Euler–Rayleigh sums for a confined well in four dimensions

(a) A particle in four dimensions is kept in r < 1, with ∂ψ/∂n = −ψ at r = 1. It has H = p² − λv, with ħ = 1 and v = (1 − 2r²)². Enclose the coupling λ₁ above which it has a negative level. Also bound the next such coupling λ₂ with the same symmetry.
(b) Enclose the coupling λ₁ above which it has a negative level with angular momentum ℓ = 1. The rest is as in (a).

Bounds are rounded outwards (lower ones down, upper ones up). Gaps and percentages come from the rounded numbers as printed.

(a) The lowest state f is radial. Here ∇²f = f″ + 3f′/r, with weight r³. The wall sets f′(1) = −f(1). The regular solution of −∇²f = λvf is Σ(−λ)ᵏfₖ, with f₀ = 1, and each rⁿ in vfₖ puts rⁿ⁺²/((n + 2)(n + 4)) into fₖ₊₁. With cₖ = fₖ(1) + fₖ′(1), Σ(−λ)ᵏcₖ is entire of order ½ and equals Π(1 − λ/λⱼ). Newton's identities give sₖ = Σλⱼ⁻ᵏ, and sₖ^(−1/k) < λ₁ < sₖ₋₁/sₖ.

Order 1:
  f₁ = r²/8 − r⁴/6 + r⁶/12
  c₁ = 3/8 − 5/6 + 7/12 = 1/8
  s₁ = c₁ = 1/8
so λ₁ ≥ 8.

Order 2:
  f₂ = r⁴/192 − r⁶/72 + r⁸/64 − r¹⁰/120 + r¹²/504
  c₂ = 5/192 − 7/72 + 9/64 − 11/120 + 13/504 = 1/280
  s₂ = c₁s₁ − 2c₂ = 1/64 − 1/140 = 19/2240
so λ₁ ≥ 10.85 and λ₁ ≤ 14.74.

Order 3:
  f₃ = r⁶/9216 − r⁸/2304 + 53r¹⁰/69120 − 13r¹²/17280 + 493r¹⁴/1128960 − 13r¹⁶/90720 + r¹⁸/45360
  c₃ = 7/9216 − 1/256 + 583/69120 − 169/17280 + 493/75264 − 221/90720 + 19/45360 = 277/6773760
  s₃ = c₁s₂ − c₂s₁ + 3c₃ = 19/17920 − 1/2240 + 277/2257920 = 1663/2257920
so λ₁ ≥ 11.073 and λ₁ ≤ 11.517.

So 11.073 ≤ λ₁ ≤ 11.517, a gap of 4.0% of λ₁ itself. Numerically (uncertified) λ₁ ≈ 11.1043. On the same scale the lower bounds 8.000, 10.850 and 11.073 miss it by 28%, 2.3% and 0.28%, and the upper bounds 14.740 and 11.517 by 33% and 3.7%.

Removing the first term from s₂, which works best, gives λ₂ ≥ (19/2240 − 1/11.517²)^(−1/2) ≥ 32.5, against about 55.0 (uncertified).

(b) Writing ψ = rYf(r), with Y a spherical harmonic, makes f a radial function in 6 dimensions, with ∇²f = f″ + 5f′/r and weight r⁵. The wall sets f′(1) = −2f(1). The regular solution of −∇²f = λvf is Σ(−λ)ᵏfₖ, with f₀ = 1, and each rⁿ in vfₖ puts rⁿ⁺²/((n + 2)(n + 6)) into fₖ₊₁. With cₖ = fₖ(1) + fₖ′(1)/2, Σ(−λ)ᵏcₖ is entire of order ½ and equals Π(1 − λ/λⱼ).

Order 1:
  f₁ = r²/12 − r⁴/8 + r⁶/15
  c₁ = 1/6 − 3/8 + 4/15 = 7/120
  s₁ = c₁ = 7/120
so λ₁ ≥ 17.1.

Order 2:
  f₂ = r⁴/384 − 11r⁶/1440 + 3r⁸/320 − 23r¹⁰/4200 + r¹²/720
  c₂ = 1/128 − 11/360 + 3/64 − 23/700 + 7/720 = 67/67200
  s₂ = c₁s₁ − 2c₂ = 49/14400 − 67/33600 = 71/50400
so λ₁ ≥ 26.64 and λ₁ ≤ 41.41.

Order 3:
  f₃ = r⁶/23040 − 13r⁸/69120 + 29r¹⁰/80640 − 1853r¹²/4838400 + 383r¹⁴/1587600 − 173r¹⁶/2016000 + r¹⁸/71280
  c₃ = 1/5760 − 13/13824 + 29/13440 − 1853/691200 + 383/198450 − 173/224000 + 1/7128 = 44921/5588352000
  s₃ = c₁s₂ − c₂s₁ + 3c₃ = 71/864000 − 67/1152000 + 44921/1862784000 = 4981/103488000
so λ₁ ≥ 27.49 and λ₁ ≤ 29.27.

So 27.49 ≤ λ₁ ≤ 29.27, a gap of 6.4% of λ₁ itself. Numerically (uncertified) λ₁ ≈ 27.638. On the same scale the lower bounds 17.10, 26.64 and 27.49 miss it by 38%, 3.6% and 0.54%, and the upper bounds 41.41 and 29.27 by 50% and 5.9%.

Removing the first term from s₂, which works best, gives λ₂ ≥ (71/50400 − 1/29.27²)^(−1/2) ≥ 64.3, against about 112.0 (uncertified).